Stability against breakup of a biexciton with hole masses 8 and 1 and electron mass 1 in a plane

Four point charges move in a continuous plane, with H = Σ pᵢ²/2mᵢ + Σᵢ<ⱼ qᵢqⱼ/rᵢⱼ and ħ = 1. Particles 1 to 4 have charges +1, +1, −1, −1 and masses 8, 1, 1, 1. E is the bottom of the spectrum, at zero total momentum, with identical particles symmetric in space. Labels such as 13 name groups of particles. Is there a bound state, and by how much?

All bounds are rounded outwards (lower ones down, upper ones up), with T and the required −V rounded up. Percentages come from the printed numbers and, except the first trial function's, are rounded down.

By the HVZ theorem the continuum starts at the lowest breakup into two fragments. A trial energy proves binding only against lower bounds on those. A fragment with no attraction counts as 0, and a pair with attraction −g/r and ν = 1/mᵢ + 1/mⱼ has −2g²/ν. Triples are bounded below by a verified local energy (Barta) or by their pairs. Upper bounds come from Gaussians or from their own breakups. Rounded outwards:
13, 14: g = 1, ν = 1.125, energy [−1.7778, −1.7777]
23, 24: g = 1, ν = 2, energy −1
123, 124: [−1.7941, −1.7860], at least 0.46% below its pair 13
134: [−1.9989, −1.9833], at least 11% below its pair 13
234: [−1.1297, −1.1215], at least 12% below its pair 23

The breakups, up to symmetry, are:
fragments | their charges | energy
13 + 24 | 0, 0 | [−2.7778, −2.7777]
134 + 2 | −1, +1 | [−1.9989, −1.9833]
123 + 4 | +1, −1 | [−1.7941, −1.7860]
234 + 1 | −1, +1 | [−1.1297, −1.1215]
12 + 34 | +2, −2 | 0
The lowest is 13 + 24.

A first trial function is exp(−Σ aᵢⱼrᵢⱼ²), with a₁₃ = a₁₄ = 0.55, a₂₃ = a₂₄ = 0.16 and the rest zero. Its kinetic energy is Σaν ≈ (2 × 0.55 × 1.125 + 2 × 0.16 × 2) ≈ 1.88. Each ⟨1/r⟩ is √(2π/Ω), where Ω is the pair's resistance in a network of conductances aᵢⱼ: Ω₁₂ = 4.034, Ω₁₃ = Ω₁₄ = 1.613, Ω₂₃ = Ω₂₄ = 3.829, Ω₃₄ = 2.817. The potential energy is 1.248 − 2 × 1.974 − 2 × 1.281 + 1.493 ≈ −3.77. The total, about −1.89, is 32% short of −2.7778.

Sums of such Gaussians, symmetrized and with every aᵢⱼ locally optimized as a random search adds terms, under a growing cap on their widths, give in ball arithmetic the upper bounds U. Margins are relative, and rounded down.
Gaussians | U | margin below −2.7778 | seconds
1 | −2.29 | −17.6% | 0.03
3 | −2.78 | 0.0791% | 0.09
8 | −2.99 | 7.63% | 0.3
20 | −3.0608 | 10.1% | 1.1
60 | −3.0749 | 10.6% | 3.1
200 | −3.0761 | 10.7% | 14

U first passes −2.7778 with three Gaussians. The system is bound, by at least 0.298. A separate splitting of H into triples gives E ≥ −3.618, so the binding energy is at most 0.841.

In the last trial state (⟨1/r⟩ is rounded so as to raise the energy, and ⟨r⟩ is uncertified):
pairs | qᵢqⱼ | ⟨1/r⟩ | ⟨r⟩ | ⟨r⟩ of the pair alone
12 | +1 | 1.1865 | 1.27 | –
13, 14 | −1 | 2.6388 | 0.839 | 0.563
23, 24 | −1 | 1.6569 | 1.17 | 1.00
34 | +1 | 1.2529 | 1.27 | –
Its potential energy is thus V ≤ −6.1520, and its kinetic energy is found to be T ≤ 1.8874/m₁ + 0.58611/m₂ + 1.1271/m₃ + 1.1271/m₄. For other masses the same state, best dilated, gives E ≤ −V²/(4T). That proves binding if it's below each breakup whose fragments don't have opposite charges, since a 1/r tail binds any that do. For example:
change | T | E ≤ | those breakups ≥ | verdict
m₁ × 0.8 | 3.1353 | −3.017 | −2.730 (13 + 24) | bound
m₁ × 1.25 | 3.0291 | −3.123 | −2.819 (13 + 24) | bound
m₂ × 0.8 | 3.2228 | −2.935 | −2.667 (13 + 24) | bound
m₂ × 1.25 | 2.9591 | −3.197 | −2.889 (13 + 24) | bound
m₃ × 0.8 | 3.3581 | −2.817 | −2.667 (14 + 23) | bound
m₃ × 1.25 | 2.8509 | −3.318 | −3.163 (13 + 24) | bound
m₃ and m₄ × 0.8 | 3.6398 | −2.599 | −2.344 (13 + 24) | bound
m₃ and m₄ × 1.25 | 2.6254 | −3.603 | −3.274 (13 + 24) | bound
At the original masses it's enough that −V ≥ 5.8465 > √(4 × 3.0763 × 2.7778). The repulsions add up to at most 2.440 and can only raise thresholds, so they could all be 12% stronger.